Cutting aniline into fragments: lower bounds in the Hubbard model

The molecule is C₆H₇N, with the SMILES Nc1ccccc1. Its seven heavy atoms, numbered in that order, have one π orbital each, and the seven bonds are 1–2–…–7 and 2–7. The Hamiltonian is H = −t Σ hᵢⱼ + Σ εᵢnᵢ + U Σ nᵢ↑nᵢ↓, where hᵢⱼ = Σσ (c†ᵢσ cⱼσ + h.c.) hops along a bond. Here t = 1 and U = 3, so energies are in units of t. The site energy εᵢ is −3 on nitrogen 1, and 0 elsewhere.

We bound E₀, the lowest energy of this finite lattice model with eight π electrons, using interacting pieces of at most six atoms.

Bounds are rounded outwards (lower ones down, upper ones up). Gaps and percentages come from the printed numbers.

From above, the best determinant found, which breaks spin symmetry with |n↑ − n↓| up to 0.54, gives −6.966 and a Lanczos vector of spin 0 over 1225 determinants gives E₀ ≤ −7.746, with a hopping energy of −7.58. For a lower bound, put xᵢ = nᵢ − 1 and qᵢ = xᵢ²/2. Since Σxᵢ = 1, the on-site terms equal 3Σqᵢ − 3x₁ − 1.5, and any multiple μ(Σxᵢ − 1) can be subtracted. If H is cut into pieces, E₀ is at least the sum of their lowest eigenvalues, each taken over all electron numbers N and spins S (Anderson's bound).

Start with the connected triples. Each term is shared equally among those of the eight pieces that contain it. Here μ = 0.6, which leaves a constant of −0.9. Like pieces share a row.

piece | how many | N, S | energy ≥
−0.5h₁₂ − (1/3)h₂₃ + 1.5q₁ + 0.6q₂ + 0.75q₃ − 1.8x₁ − 0.12x₂ − 0.15x₃ | 2 | 4, 0 | −1.641
−(1/3)h₂₃ − 0.5h₃₄ + 0.6q₂ + 0.75q₃ + q₄ − 0.12x₂ − 0.15x₃ − 0.2x₄ | 2 | 3, 1/2 | −0.801
−(1/3)(h₂₃ + h₂₇) + 0.6q₂ + 0.75(q₃ + q₇) − 0.12x₂ − 0.15(x₃ + x₇) | 1 | 3, 1/2 | −0.601
−0.5(h₃₄ + h₄₅) + 0.75q₃ + q₄ + q₅ − 0.15x₃ − 0.2(x₄ + x₅) | 2 | 3, 1/2 | −0.940
−0.5(h₄₅ + h₅₆) + q₄ + q₅ + q₆ − 0.2(x₄ + x₅ + x₆) | 1 | 3, 1/2 | −0.911

So E₀ ≥ −0.9 − 2×1.641 − 2×0.801 − 0.601 − 2×0.940 − 0.911 = −9.176. The pieces' ground states disagree: ⟨h₂₃⟩ is 0.97 in {2, 3, 4} but 1.70 in {1, 2, 3} (the symmetry-averaged trial state has 1.13), and ⟨q₂⟩ is 0.076 in {2, 3, 4} but 0.168 in {2, 3, 7} (the trial state has 0.161). Moving a little of a term to the piece where it contributes the higher energy raises the sum.

The next table tunes the shares, then adds a free-electron piece that spans the whole graph (its minimum is −Σ|one-electron levels|), and then lets overlapping pieces trade terms Sᵢ·Sⱼ, xᵢxⱼ and longer hops that cancel in the sum. Each entry has its own tuned μ. A piece that lies inside a larger one is dropped. A linking piece is a bond that those rings miss, with its neighbours if that makes at most six.

pieces | how many | atoms in each | equal | tuned | free piece | trades | gap/hopping energy | seconds
bonds | 7 | 2 | −11.787 | −11.583 | −10.120 | −10.120 | 31% | 0.7
stars (an atom and its neighbours) | 6 | 3–4 | −8.808 | −8.431 | −8.431 | −8.419 | 8.9% | 1.3
connected triples | 8 | 3 | −9.163 | −8.616 | −8.605 | −8.519 | 10% | 1.5
hexagons with linking pieces | 2 | 4–6 | −8.068 | −7.803 | −7.803 | −7.790 | 0.58% | 4.9
connected sets of four | 9 | 4 | −8.842 | −8.259 | −8.259 | −8.044 | 3.9% | 2.5
bonds with all their neighbours | 6 | 4–5 | −8.773 | −8.196 | −8.196 | −7.992 | 3.2% | 2.5

For the hexagons with linking pieces, the three steps remove 82%, 0% and 4% of the equal shares' gap.

Here is a whole certificate on the hexagons with linking pieces, with the shares from the column “trades” rounded. Here μ = 1.07, which leaves a constant of −0.43. One piece is left with no terms. A piece's slack is its mean in the trial state less its bound.

piece | copies | N, S | energy ≥ | slack
−h₁₂ − 0.19(h₂₃ + h₂₇) + 0.04h₃₇ + 3q₁ + 1.21q₂ + 0.2(q₃ + q₇) − 4.07x₁ − 0.18x₂ + 0.04(x₃ + x₇) − 0.08(x₂x₃ + x₂x₇) − 0.15x₃x₇ − 0.13(S₂·S₃ + S₂·S₇) + 0.07S₃·S₇ | 1 | 5, 1/2 | −3.039 | 0.033
−0.81(h₂₃ + h₂₇) − (h₃₄ + h₄₅ + h₅₆ + h₆₇) − 0.04h₃₇ + 1.79q₂ + 2.8(q₃ + q₇) + 3(q₄ + q₅ + q₆) − 0.89x₂ − 1.11(x₃ + x₇) − 1.07(x₄ + x₅ + x₆) + 0.08(x₂x₃ + x₂x₇) + 0.15x₃x₇ + 0.13(S₂·S₃ + S₂·S₇) − 0.07S₃·S₇ | 1 | 6, 0 | −4.330 | 0.020

So E₀ ≥ −0.43 − 3.039 − 4.330 = −7.799. The slacks add up to 0.053, which is this certificate's gap, and 62% of that lies in the piece on {1, 2, 3, 7}. The best entry in the table of all the cuts gives −7.790 ≤ E₀ ≤ −7.746.